The ground-state spin of Mn₁₀ as a closed ladder of 5 rungs with crossed diagonals

All 10 sites are Mn³⁺ (s = 2). H = Σ J Sᵢ·Sⱼ over 25 bonds (model values, cm⁻¹):
J = 4 on the path 1–2–…–10, 1–5, 1–6, 1–7, 1–10, 2–6, 2–7, 2–8, 3–7, 3–8, 3–9, 4–8, 4–9, 4–10, 5–9, 5–10, 6–10
Without diagonalizing, which total spin from 0 to 20 has the least energy E(S)? M is the total Sᶻ.

Bounds are rounded outwards (lower ones down, upper ones up). Differences and the percentage come from the printed bounds.

Lieb–Mattis fails on the loop 1–2–6–1, with its 3 antiferromagnetic bonds. A best collinear state turns 2, 4, 5, 7, 9 down and frustrates 1–6, 1–10, 2–7, 3–8, 4–5, 4–9, 5–9, 6–10, for an energy −400 + 2×128 = −144 and |M| = 0.

S(A) sums the spins on the sites A, and a ⊗ b → c gives the sizes of two spins and of their sum. In a coupled state Sᵢ acts as gᵢS(A) (projection theorem), with g = 1 at first. Joining A to B adds the energy K times the product S(A)·S(B), where K = Σ J gᵢgⱼ over the bonds between them:
  Align S(1,6) to 4: g = 1/2, inner bonds 4×4 = 16.
  Align S(3,8) to 4: g = 1/2, inner bonds 4×4 = 16.
  Align S(4,9) to 4: g = 1/2, inner bonds 4×4 = 16.
  Align S(5,10) to 4: g = 1/2, inner bonds 4×4 = 16.
  S(1,6) with S₇, 4 ⊗ 2 → 2: product (6 − 20 − 6)/2 = −10, K = 2×4×(1/2) = 4, energy −40; g scales by (20 − 10)/6 = 5/3 and −2/3.
  S₂ with S(3,8), 2 ⊗ 4 → 2: product (6 − 6 − 20)/2 = −10, K = 2×4×(1/2) = 4, energy −40; g scales by (6 − 10)/6 = −2/3 and 5/3.
  S(1,6,7) with S(5,10), 2 ⊗ 4 → 2: product (6 − 6 − 20)/2 = −10, K = 4×4×(1/2)×(5/6) = 20/3, energy −200/3; g scales by (6 − 10)/6 = −2/3 and 5/3.
  S(1,5,6,7,10) with S(2,3,8), 2 ⊗ 2 → 4: product (20 − 6 − 6)/2 = 4, K = 2×4×(−2/3)×(−5/9) + 4×(−2/3)×(4/9) + 2×4×(4/9)×(5/6) = 128/27, energy 512/27; g scales by 1/2 and 1/2.
  S(1,2,3,5,6,7,8,10) with S(4,9), 4 ⊗ 4 → 0: product (0 − 20 − 20)/2 = −20, K = 8×4×(5/12)×(1/2) = 20/3, energy −400/3.
So min E ≤ 4×16 − 2×40 − 200/3 + 512/27 − 400/3 = −5320/27, with S = 0. A matrix-product state certifies E(0) ≤ −218.46. Any sector with a lower bound above that is out.

Split H − 24M into solvable pieces, whose minima add up to a lower bound. M′ is a piece's own M:
  −4 S₁·S₆ is least at 2 ⊗ 2 → 4: 4×(−4) = −16; likewise S₂·S₇, S₃·S₈, S₄·S₉ and S₅·S₁₀
  2 S(1,2,6,7)² − 12M′ is least at spin 2: 2×6 − 12×2 = −12; likewise S(1,5,6,10)², S(2,3,7,8)², S(3,4,8,9)² and S(4,5,9,10)²
Bonds in several pieces get their full J: 2×4 − 4 = 4 on 1–6 (and bonds equivalent by symmetry). The pieces' fields total 2×12 = 24 on every site. Subtract the squares' s(s+1) terms, 240. The sum is −5×16 − 5×12 − 240 = −380, so at M = S, E(S) ≥ −380 + 24S. That reaches −218.46 at S ≈ 6.73, and excludes S ≥ 7.

A moment bound minimizes ⟨H⟩ requiring only ⟨O†O⟩ ≥ 0 for spin polynomials O of a given degree (at degree 3, scalars and vectors on connected sites), and that S² acts as S(S+1) in the moments used. Optimality adds two facts about a sector's lowest state: ⟨[H, Sᵢ·Sⱼ×Sₖ]⟩ = 0, and ⟨[O, [H, O]]⟩ ≥ 0 for O = Σ c Sᵢ·Sⱼ. Certified bounds on E(S) (costs are for S = 0), with a dash where one wasn't run:
S | multiplets | degree 1 (3 moments, <0.1 s) ≥ | degree 2 (29, <0.1 s) ≥ | + optimality (29, 0.1 s) ≥ | + degree 3 (149, 0.8 s) ≥ | trial ≤
0 | 19,845 | −268.33 | −218.67 | −218.67 | −218.47 | −218.46
1 | 56,925 | −265.44 | −215.82 | −215.82 | −215.52 | −214.62
2 | 86,725 | −259.65 | −210.14 | – | – | –
3 | 106,050 | −250.97 | −201.61 | – | – | –
4 | 113,706 | −239.39 | −190.23 | – | – | –
5 | 110,529 | −224.92 | −176.01 | – | – | –
6 | 98,945 | −207.55 | – | – | – | –
The spins not listed are already excluded.

Degree 1 removes S = 6; degree 2 removes S = 1 to 5. E(0) is enclosed to 0.01 cm⁻¹ (0.0046% of 218.46). So the ground state has S = 0, as the collinear state suggests. The lowest level of another spin lies between −215.52 + 218.46 = 2.94 and −214.62 + 218.47 = 3.85 cm⁻¹ higher.

Uncertified, symmetrized ⟨Sᵢ·Sⱼ⟩ at S = 0 in the last relaxation (trial state in brackets), for one bond of each symmetry class: −3.73 (−3.73) on 1–2, 4.00 (4.00) on 1–6.